The band edge of a layered potential

(a) A particle on the line has H = −d²/dx² + V (ħ²/2m = 1). V is periodic, and each period has layers of widths w = (1, 1, 1/2) and heights h = (0, 16, 1). Enclose the bottom E₀ of the spectrum.
(b) As in (a), with h = (0, 16, 3).

Bounds are rounded outwards (lower ones down, upper ones up), the free gap is rounded down, and the rank-one test's sum is rounded up. Percentages come from the rounded numbers as printed.

(a) The bottom belongs to a periodic function, and H ≥ V + W′ − W² for any W. The mean of V is μ = (16 + 1/2)/(5/2) = 33/5, an upper bound. With W′ = μ − V, W passes the interfaces at 0, 33/5, −14/5, 0 plus a constant, so centring it gives E₀ ≥ 33/5 − (47/10)² = −1549/100 = −15.49, no better than min V.

On one period −d²/dx² ≥ Δ(1 − |1⟩⟨1|), with Δ ≤ 4π²/(Σw)², the free gap, and |1⟩ the normalized constant. By Cauchy–Schwarz, H ≥ E if E < Δ and Σw/(h + Δ − E) ≤ Σw/Δ. Here 16π²/25 > 25/4 = Δ, and E = 11/5 passes the rank-one test: 20/81 + 20/401 + 10/101 ≤ 0.3958 ≤ 2/5. So E₀ ≥ 11/5 = 2.2.

For an upper bound let g be periodic with mean zero and g″ = V − μ, so that ∫Vg = −∫g′². At depth t in each layer, the first-order correction is
  g = 23/20 + 9t/5 − 33t²/10: ∫g′² = 147/25, ∫g² = 2301/2000
  g = −7/20 − 24t/5 + 47t²/10: ∫g′² = 553/75, ∫g² = 9143/6000
  g = −9/20 + 23t/5 − 14t²/5: ∫g′² = 817/150, ∫g² = 2603/12000
In all ∫g′² = 187/10, ∫g² = 2313/800 and ∫(V − μ)g² = 1379/250. So 1 + (1/2)g gives E₀ ≤ 33/5 + (−561/40 + 1379/1000)/(5/2 + 2313/3200) < 2.68.

So 2.20 ≤ E₀ ≤ 2.68, a gap of 12% of the depth below V's mean (3.99). Numerically (uncertified) E₀ ≈ 2.612. On the same scale the lower bounds −15.49 and 2.20 miss it by 454% and 10%, and the upper bounds 6.60 and 2.68 by 100% and 1.7%.

(b) The mean of V is μ = (16 + 3/2)/(5/2) = 7, an upper bound. With W′ = μ − V, W passes the interfaces at 0, 7, −2, 0 plus a constant, so centring it gives E₀ ≥ 7 − (9/2)² = −53/4 = −13.25, no better than min V.

Here 16π²/25 > 25/4 = Δ, and E = 5/2 passes the rank-one test: 4/15 + 4/79 + 2/27 ≤ 0.3914 ≤ 2/5. So E₀ ≥ 5/2 = 2.5.

At depth t in each layer, the first-order correction is
  g = 21/20 + 11t/5 − 7t²/2: ∫g′² = 433/75, ∫g² = 1411/1200
  g = −1/4 − 24t/5 + 9t²/2: ∫g′² = 171/25, ∫g² = 577/400
  g = −11/20 + 21t/5 − 2t²: ∫g′² = 793/150, ∫g² = 391/2400
In all ∫g′² = 179/10, ∫g² = 89/32 and ∫(V − μ)g² = 41/10. So 1 + (1/2)g gives E₀ ≤ 7 + (−537/40 + 41/40)/(5/2 + 89/128) = 6379/2045 < 3.12.

So 2.50 ≤ E₀ ≤ 3.12, a gap of 16% of the depth below V's mean (4.00). Numerically (uncertified) E₀ ≈ 3.002. On the same scale the lower bounds −13.25 and 2.50 miss it by 406% and 13%, and the upper bounds 7.00 and 3.12 by 100% and 3.0%.